Proving the ground-state spin of a seven-site cluster with 13 bonds as a hopping varies

The seven sites have one orbital each, and the 13 bonds are 1–2–3–4–5–6, 1–4, 1–7, 2–4, 2–6, 3–5, 3–6, 3–7 and 5–7. The Hamiltonian is H = −t Σ hᵢⱼ + U Σ nᵢ↑nᵢ↓, where hᵢⱼ = Σσ (c†ᵢσ cⱼσ + h.c.) hops along a bond. Here t = −1 and U = 4, so energies are in units of |t|.

Let H(λ) be this Hamiltonian with the hopping on 2–3 multiplied by λ. E(S) is the finite model's lowest energy with six electrons and total spin S. Which spin is lowest at each point of 0.4 ≤ λ ≤ 2.4?

Lower bounds are rounded down, intervals where the spin is proved are rounded inwards, and those that contain a crossing outwards. Percentages come from the printed intervals.

Values on a grid prove nothing in between, but each E is a minimum of functions linear in λ, and so is concave. It therefore lies above the chord through any two lower bounds, between their points, and below the straight line ⟨H(λ)⟩ of any one trial state, whose slope is that state's hopping energy on the scaled bonds per unit λ. The lower bounds below come from verified Cholesky factorizations (the numbers of multiplets are 490 for S = 0 and 588 for S = 1; 1.2 s in all), and the lines from the lowest state at each point, rounded upwards.

λ | E(0) ≥ | line above E(0) | E(1) ≥ | line above E(1) | other spins ≥
0.4 | −6.2647 | −6.3046 + 0.1002λ | −6.2131 | −6.2168 + 0.0096λ | −4.9651
0.8 | −6.2780 | −6.1275 − 0.1879λ | −6.2745 | −6.0146 − 0.3246λ | −5.0240
1 | −6.3381 | −5.9044 − 0.4335λ | −6.3577 | −5.848 − 0.5096λ | −5.0806
1.2 | −6.4563 | −5.5684 − 0.7398λ | −6.4785 | −5.6411 − 0.6978λ | −5.1584
1.4 | −6.6268 | −5.2972 − 0.9496λ | −6.6362 | −5.4099 − 0.8758λ | −5.2620
1.5 | −6.7258 | −5.1832 − 1.0283λ | −6.7279 | −5.2916 − 0.9574λ | −5.3248
1.6 | −6.8321 | −5.0767 − 1.0971λ | −6.8275 | −5.1744 − 1.033λ | −5.3959
1.75 | −7.0036 | −4.9267 − 1.1867λ | −6.9902 | −5.0041 − 1.1348λ | −5.5210
2 | −7.3163 | −4.6969 − 1.3096λ | −7.2923 | −4.7411 − 1.2755λ | −5.7880
2.4 | −7.8714 | −4.373 − 1.4575λ | −7.8377 | −4.3782 − 1.4414λ | −6.3259

The lines above E(0) from λ = 2 and 2.4 meet at λ ≈ 2.190, at a height of −7.5649. The nearest rival chord, under E(1), is at −7.5514 there and clears both ends too, so S = 0 on that whole interval. Between λ = 0.4 and 0.8, the chord under E(1) minus the line −6.3046 + 0.1002λ above E(0) goes from 0.05142 to −0.05006, which gives S = 0 from 0.4 up to 0.60. Between λ = 1 and 0.8, the chord under E(0) minus the line −5.848 − 0.5096λ above E(1) goes from 0.0195 to −0.02232, which gives S = 1 from 1 down to 0.91. The points were chosen one at a time, each near the middle of a long stretch that was still open. Using every interval's chords and the lines from its two ends, they decide this much:

point added | proved | share of the range left open
0.4 and 2.4 | S = 0 on (0.4, 0.45) and (2.35, 2.4) | 95%
1 | S = 0 on (0.4, 0.55) and (2.32, 2.4); S = 1 on (0.95, 1.03) | 85%
1.5 | S = 0 on (0.4, 0.55) and (2.26, 2.4); S = 1 on (0.95, 1.07) and (1.49, 1.5) | 79%
2 | S = 0 on (0.4, 0.55) and (1.87, 2.4); S = 1 on (0.95, 1.07) and (1.49, 1.5) | 60%
1.2 | S = 0 on (0.4, 0.55) and (1.87, 2.4); S = 1 on (0.95, 1.31) and (1.47, 1.5) | 47%
0.8 | S = 0 on (0.4, 0.6), (0.71, 0.81) and (1.87, 2.4); S = 1 on (0.91, 1.31) and (1.47, 1.5) | 37%
1.6 | S = 0 on (0.4, 0.6), (0.71, 0.81), (1.56, 1.67) and (1.84, 2.4); S = 1 on (0.91, 1.31) and (1.47, 1.51) | 30%
1.75 | S = 0 on (0.4, 0.6), (0.71, 0.81) and (1.56, 2.4); S = 1 on (0.91, 1.31) and (1.47, 1.51) | 21%
1.4 | S = 0 on (0.4, 0.6), (0.71, 0.81) and (1.56, 2.4); S = 1 on (0.91, 1.51) | 13%

The singlet and the triplet cross somewhere in 0.81 ≤ λ ≤ 0.91. At λ = 0.8 their lines' slopes are −0.1879 and −0.3246, so raising λ favours the triplet. The triplet and the singlet cross somewhere in 1.51 ≤ λ ≤ 1.56. At λ = 1.5 their lines' slopes are −0.9574 and −1.0283, so raising λ favours the singlet.